16 s and d bosons between the U(5) and SU(3) limits: the lowest L = 4 level

In the interacting boson model of a nucleus, 16 bosons occupy one s and five d states. With n_d the number of d bosons, d̃_m = (−1)^m d_(−m) and T_k = [d† × d̃] coupled to rank k,
H = 12 n_d − Q·Q, Q = d†s + s†d̃ − (√7/2) T₂,
in units of the quadrupole strength. Bound E, the lowest energy with angular momentum L = 4.

After allowing for any numerical error, bounds are rounded outwards (lower ones down, upper ones up), and gaps come from the printed numbers. In the pair matrices, diagonal elements are rounded down, and the others away from zero.

Q is a generator of SU(3), and Q·Q = C/2 − 3L(L + 1)/8, with the Casimir C = λ² + μ² + λμ + 3λ + 3μ. So at L = 4, H = f − 0.5 C, with f = 12 n_d + 7.5, and E is at least the sum of the parts' minima. This L needs n_d ≥ 2, so f ≥ 31.5. With C ≤ 32·35 (at λ = 32, μ = 0), E ≥ 31.5 − 560 ≥ −528.50.

H is also a sum over 120 pairs, once one-body terms are shared among 15 partners. On the pair states (s², d²) of spin 0, (sd, d²) of spin 2 and d² of spin 4, the pair Hamiltonian, rounded so that its lowest eigenvalues can only fall, is [−0.6667, −4.4722; −4.4722, −2.2667], [−1.7167, 3.7417; 3.7417, 1.9833] and 0.2333, with lowest eigenvalues ≥ −6.0099, −4.0408 and 0.2333. So E ≥ 120·(−6.0099) ≥ −721.19. Fixing ⟨L·L⟩ = 20 gives −439.17. That optimum is no state, since its unrounded moments give ⟨|d†s − s†d̃|²⟩ ≈ −303 and ⟨T₃·T₃⟩ ≈ −56.

Squares of one-body operators can't be negative, so they can be subtracted from H first, as can any multiple of L·L − 20, which vanishes in this sector. The best choice, rounded, is O₁†·O₁ + 0.4453 (L·L − 20), with O₁ = −0.115 d†s + 0.154 s†d̃ + 0.027 (√7/2) T₂. The pair matrices become [−0.6013, −4.393; −4.393, 2.789], [−1.8636, 3.7397; 3.7397, 4.3703] and −3.6152, with lowest eigenvalues ≥ −3.6149, −3.615 and −3.6152. So E ≥ 120·(−3.6152) ≥ −433.83. Unrounded, the bound is −433.80. Reoptimized, it falls to −434.27 without the squares of rank 2, while any other one kind can be left out to these digits.

The lowest L = 4 states of the three symmetry limits, and diagonalization (813 states), give upper bounds. The relaxations' moments are uncertified.
source | bound on E | ⟨n_d⟩ | ⟨n_d²⟩ | ⟨Q·Q⟩
U(5) vibrator | ≤ −108.49 | 2.00 | 4.00 | 132.50
O(6) γ-soft rotor | ≤ −266.74 | 7.35 | 58.20 | 354.98
SU(3) rotor | ≤ −427.33 | 10.43 | 112.46 | 552.50
diagonalization | ≤ −433.26 | 9.42 | 92.74 | 546.34
with squares (30 ms) | ≥ −433.80 | 9.33 | 96.45 | 545.75
pairs and L·L (20 ms) | ≥ −439.17 | 8.42 | 134.65 | 540.15
So −433.80 ≤ E ≤ −433.26, with the lower bound from the unrounded squares, which aren't printed. Relative to the quadrupole energy 546.34, the gaps are 17% for the separate Casimirs, 1.1% for pairs with ⟨L·L⟩ fixed and 0.099% with squares.

Two lower bounds and the upper bound, for even L up to 8:
L | Casimirs | with squares | E ≤
0 | −560.00 | −442.70 | −442.25
2 | −545.75 | −440.03 | −439.55
4 | −528.50 | −433.80 | −433.26
6 | −508.25 | −424.00 | −423.37
8 | −485.00 | −410.64 | −409.89
E(2) − E(0) lies between 2.22 and 3.15, and the ratio [E(4) − E(0)]/[E(2) − E(0)] between 2.82 and 4.05, which excludes a harmonic vibrator's 2.